Two-dimensional H₂⁺ at a bond length of 1.5, odd in x: a short moment bootstrap, with its complete proof

An electron moves in the xz plane around two fixed nuclei on the z axis: A, of charge 1, at z = −0.75, and B, of charge 1, at z = 0.75. Its distances are a from A and b from B. E is the lowest level that is odd in x. In atomic units, without the constant Coulomb energy between A and B,
  H = −∇²/2 + V, with V = −1/a − 1/b.
A large variational calculation gives E ≈ −0.715761 (computed), and the continuum for this symmetry starts at 0. The task is to bound E from below without a basis set, by a proof that can be checked by hand.

Use the elliptic coordinates λ = 2(a + b)/3 and μ = 2(a − b)/3, and let p = λ² − μ², so that λ ≥ 1, −1 ≤ μ ≤ 1 and V = −8λ/(3p). The lowest state is unique and has no nodes beyond those that its symmetry forces, so it is χ times a function of λ and μ that is even in μ, where χ = x. As ∇²χ = 0, ∇²(χf) = χΔf, where Δf = ∇²f + 2∇χ·∇f/χ. Then
  |∇λ|² = 16(λ² − 1)/(9p), |∇μ|² = 16(1 − μ²)/(9p), ∇λ·∇μ = 0, Δλ = 16λ/(3p), Δμ = −16μ/(3p).

Let ψ be the lowest state, ⟨X⟩ the mean of X with weight |ψ|², and g = ∇ ln(ψ/χ). For any function f, ⟨f(H − E)⟩ = 0, which after integrating by parts reads
  ⟨f|g|²/2 + f(V − E) − Δf/4⟩ = 0.
For any vector field Y, integrating by parts gives
  ⟨Y·g + div Y/2⟩ = 0,
where div includes the weight |χ|², so that div(h∇v) = ∇h·∇v + hΔv. Here Y and ∇f must stay bounded near the charges, have no jumps, and grow at most like a power, so that no boundary term is left. The bootstrap keeps a few of these identities, forgets that they come from a wave function, and allows any probability distribution of the configuration and of g that satisfies them. The bound is the lowest energy of any allowed distribution. An identity that this distribution already satisfies can't improve it alone. One that it violates may not either, if other distributions tie with it. To prove a bound, add the identities with multipliers, so that f and Y become sums. Completing the square in g gives
  ⟨f(V − E) − Δf/4 + div Y/2 − |Y|²/(2f)⟩ ≤ 0, provided that f ≥ 0.
So if the function in these brackets is nowhere negative with E₀ in place of E, then (E − E₀)⟨f⟩ ≥ 0, and E ≥ E₀. “Proved” means that this was verified rigorously for all configurations by Bernstein subdivision. Proved bounds are rounded outwards. Limits are for ε → 0⁺, and a vanishing probability can still add to a mean that is large there. The distributions are rounded, so they meet even the kept identities only to within about 3% of their terms.

Each round scans a list of 15 simple identities for single additions, taking each f with its matching Y. It also looks for groups, by adding all the identities up to some degree and, if they gain, dropping the least useful in turn. It sets aside additions that gain too little, are numerically doubtful, or would make more than 8 identities in all. Of the rest it keeps the one with the largest estimate of ln(old gap/new gap)/(n + 1), even if another has a better bound. Here n is the number of identities added, and the gap is to the computed E. Any other additions shown are picked afterwards, and only if their bounds are worse and don't nearly tie. The tests on the distributions also come afterwards, and play no part in the choice.

Start with (1) and (2):
  (1) f = 1: ⟨|g|²⟩/2 − 8⟨λ/p⟩/3 − E = 0.
  (2) Y = ∇λ: ⟨∇λ·g⟩ + 8⟨λ/p⟩/3 = 0.
With f = 1 and Y = ∇λ, E ≥ −0.889 is proved.
The allowed distribution with the lowest energy is about this one (computed), which no wave function has:
  probability 1 at λ = 6, μ = 1 (on the axis, 3.8 from B), with g = −∇λ
  probability 0.99ε at λ = 1 + ε, μ = 1 (at B), with g = −∇λ

Round 1. Some of the candidate identities, tested on this distribution with E = −0.889:
  (3) f = λ: ⟨λ|g|²⟩/2 − 4⟨λ/p⟩/3 − 8⟨λ²/p⟩/3 − E⟨λ⟩ = 0.
    Here the left side is 5.33 − 0.89 − 4.06 + 5.33 ≈ 5.71.
  (4) Y = λ∇λ: ⟨λ∇λ·g⟩ + 32⟨λ²/p⟩/9 − 8⟨1/p⟩/9 = 0.
    Here the left side is −10.7 + 5.4 − 0.5 ≈ −5.8.
  (5) Y = μ∇μ: ⟨μ∇μ·g⟩ + 8⟨1/p⟩/9 − 32⟨μ²/p⟩/9 = 0.
    Here the left side is 0 + 0.47 − 1.86 ≈ −1.39.
  (6) Y = λμ∇μ: ⟨λμ∇μ·g⟩ + 8⟨λ/p⟩/9 − 32⟨λμ²/p⟩/9 = 0.
    Here the left side is 0 + 0.59 − 2.37 ≈ −1.78.
  (7) Y = μ²∇λ: ⟨μ²∇λ·g⟩ + 8⟨λμ²/p⟩/3 = 0.
    Here the left side is −1.78 + 1.78 ≈ 0.00.
Adding identities to those kept so far would give (computed):
  (3) and (4): no gain (meaning under about 1% of what is left to gain)
  (5): E ≥ −0.731
  (6): E ≥ −0.752
  (7): no gain
Keep (5). The optimum is near f = 1 and Y = 0.848∇λ − 0.211μ∇μ.
The search goes on, and adds identities in two more rounds. A short proof is then sought for each round in turn, from the last back, and this is the latest round that gives one. The best bound proved along the way, by Bernstein subdivision, is E ≥ −0.7181, with f = 1 + 0.005λ² + 0.0365μ² and Y = (0.7796 + 0.042λ + 0.028μ²)∇λ − 0.1755μ∇μ.

No short proof is found for E₀ = −0.732, so settle for E₀ = −0.736. Try larger and larger scales for the multipliers, rounding them to whole numbers one at a time and optimizing the rest again. The shortest proof found has f = 50 and Y = 42∇λ − 11μ∇μ. Then
  Δf = 0
  div Y = −16(11 − 126λ − 44μ²)/(9p)
  |Y|² = 3136(λ² − 1)/p + 1936μ²(1 − μ²)/(9p)
  U = f(V − E₀) − Δf/4 + div Y/2 = −8(55 + 120λ − 207p − 220μ²)/(45p)
No term of f is negative, so it remains to show that 2fU ≥ |Y|². Multiply by D = 45(λ² − μ²), which is positive:
  2DU = −880 − 1920λ + 3312λ² + 208μ²
  D|Y|² = −141120 + 141120λ² + 9680μ² − 9680μ⁴
  N = D(2fU − |Y|²) = 97120 − 96000λ + 24480λ² + 720μ² + 9680μ⁴
N/(Df²) is lowest near λ = 2, μ = 0, so try simple squares, including some that are small there, along with factors that can't be negative in any configuration, and choose among them by linear programming:
  N = 24000(2 − λ)² + 1120 + 480λ² + 720μ² + 9680μ⁴
In the final forms, every term is a product of squares and of factors that are nonnegative in the allowed ranges, so N ≥ 0 everywhere, and E ≥ −0.736.